Is there a complete gap above band 2 of a rectangular lattice with plane group p2gg?

An atom in the infinite continuum has H = −∇² + V with

V = −3 cos x cos y − 3 sin 2x sin y + 2.5 cos 2y.

The coordinates are the phases bᵢ·r of the cell's reciprocal basis, so ∇² = ∂x² + 2∂y², with energies in units of ħ²b₁²/2m. Reciprocal vectors G = (h, j) have integer entries, and |G|² = h² + 2j². Bound Δ = min E₃(k) − max E₂(k), over the whole Brillouin zone of the primitive cell.

Bounds are rounded outwards (lower ones down, upper ones up), and squared distances are rounded up. Percentages and bounds on Δ come from the printed numbers, unless marked “before rounding” or “by slope”.

Term by term V ≥ −(3×1 + 3×1 + 2.5×1) = −8.5, and subdividing the cell proves V ≥ v = −5.68. Treated as separate oscillators (uncertified), the wells give no gap above band 2, to the digits shown.

well at (in units of π) | per primitive cell | V | curvatures κ | quanta √(2κ) | lowest level
(0.24, 0.45) | 4 | −5.68 | 11.6, 26.1 | 4.82, 7.22 | 0.34

Symmetry and time reversal leave 1/4 of the zone, a quadrilateral with corners Γ = (0, 0), X = (1/2, 0), Y = (0, 1/2) and S = (1/2, 1/2), where |k|² ≤ 3/4. Plane waves up to a cutoff give upper bounds. On the rest H(k) ≥ d(G) = (|G| − |k|max)² − 5.68. If every d exceeds −0.2, subtracting Σ V|G⟩⟨G|V/(d + 0.2) over them (Schur) gives a lower matrix, whose levels below −0.2 are lower bounds at every k. Where a coarse search puts the edges, the two matrices give:

G² up to | waves | least d | E₂ at Γ | E₃ at Γ
4 | 11 | (√6 − 0.866)² − 5.68 ≈ −3.2 | ≤ −0.219, no lower bound | ≤ 0.126, no lower bound
11 | 27 | (√12 − 0.866)² − 5.68 ≈ 1.1 | [−1.360, −0.631] | [−1.317, −0.412]
22 | 51 | (√24 − 0.866)² − 5.68 ≈ 10.6 | [−0.737, −0.726] | [−0.486, −0.469]
44 | 101 | (√48 − 0.866)² − 5.68 ≈ 31.1 | [−0.73115, −0.73098] | [−0.47765, −0.47749]
81 | 183 | (√82 − 0.866)² − 5.68 ≈ 61.4 | [−0.731092, −0.731091] | [−0.477598, −0.477597]

With 183 waves, the symmetry points and corners show that Δ ≤ −0.477 + 0.732 = 0.255:

k | levels for V = 0 | lower bands, roughly | E₂ | E₃
Γ | 0, 1 (×2) | −1.21 | [−0.732, −0.731] | [−0.478, −0.477]
X | 1/4 (×2), 9/4 (×6) | −1.04 | [−1.045, −1.044] | [−0.314, −0.313]
Y | 1/2 (×2), 3/2 (×4) | −0.96 | [−0.965, −0.964] | [−0.420, −0.419]
S | 3/4 (×4) | −0.94 | [−0.940, −0.939] | [−0.478, −0.477]

In between, use that H(k) − |k|² is affine in k. Cut the domain into six cells and freeze the two lowest states of each centre. Their top Ritz value is at least E₂ and convex in k, so the corners prove E₂ ≤ −0.638:

corners | top Ritz value there
Γ, (0, 1/4), (1/4, 1/4) | −0.638, −0.739, −0.805
Γ, (1/4, 0), (1/4, 1/4) | −0.648, −0.834, −0.800
(0, 1/4), Y, (1/4, 1/4) | −0.759, −0.871, −0.765
(1/4, 0), X, (1/4, 1/4) | −0.847, −1.010, −0.787
(1/4, 1/4), Y, S | −0.771, −0.846, −0.827
(1/4, 1/4), X, S | −0.832, −0.923, −0.769

For E₃, cut the domain afresh, and in each cell add to the lower matrix a large multiple of the projector on the centre's two lowest states. That has rank two, so the least eigenvalue μ is still at most E₃. For any point c, μ − |k − c|² is concave in k, so its least value at the corners bounds the whole cell. With rounded entries this gives E₃ ≥ −0.579:

corners | μ there | c | squared distance to c | least difference
Γ, (0, 1/4), (1/4, 1/4) | −0.498, −0.477, −0.449 | (0.07, 0.1) | 0.025, 0.050, 0.078 | −0.527
Γ, X, (1/4, 1/4) | −0.542, −0.335, −0.460 | (0.07, 0.07) | 0.015, 0.195, 0.098 | −0.558
(0, 1/4), Y, (1/4, 1/4) | −0.466, −0.467, −0.497 | (0.14, 0.36) | 0.044, 0.059, 0.037 | −0.534
(1/4, 1/4), Y, S | −0.481, −0.473, −0.543 | (0.32, 0.46) | 0.094, 0.106, 0.036 | −0.579
(1/4, 1/4), X, (1/2, 1/4) | −0.462, −0.334, −0.398 | (0.29, 0.21) | 0.005, 0.133, 0.048 | −0.467
(1/4, 1/4), (1/2, 1/4), S | −0.442, −0.410, −0.542 | (0.44, 0.44) | 0.109, 0.076, 0.011 | −0.553

Conversely, E₂ ≥ −0.73109140 at Γ and E₃ ≤ −0.47759730 there too, so Δ ≤ 0.25349410. The slack is the distance to that, as a share of its size. Now bisect the worst cell repeatedly, each half keeping its parent's bound if that is better. Here the corner values and distances aren't rounded. For comparison, the last column uses only that √(E + 5.68) has slope at most 1 in k, with at least as many cells.

cells | max E₂ ≤ | min E₃ ≥ | Δ ≥ | slack | time | Δ ≥, by slope
2 + 2 | −0.412 | −0.775 | −0.363 | 243% | 45 ms | −4.084
6 + 6 | −0.638 | −0.578 | 0.060 | 76% | 0.2 s | −2.076
24 + 24 | −0.730 | −0.489 | 0.241 | 4.9% | 0.7 s | −0.919
100 + 100 | −0.73109133 | −0.47759773 | 0.25349360 | 0.00020% | 3.3 s | −0.264

So 0.25349360 ≤ Δ ≤ 0.25349410, and the gap is complete. Before rounding, the cutoff's uncertainty in the two levels behind the upper bound makes up 31% of this interval. Discarding the cells whose bounds rule them out puts the maximum within 0.0056 of Γ and the minimum within 0.0043 of Γ, up to symmetry.

The same proof at other depths gives:

V scaled by | max E₂ | min E₃ | Δ
0.25 | [0.836, 0.837] | [0.804, 0.805] | [−0.033, −0.031]
0.5 | [0.431, 0.432] | [0.585, 0.587] | [0.153, 0.156]
0.75 | [−0.101, −0.099] | [0.135, 0.136] | [0.234, 0.237]
1 | [−0.73109140, −0.73109133] | [−0.47759773, −0.47759730] | [0.25349360, 0.25349410]

The gap opens between 0.25 and 0.5 times this depth.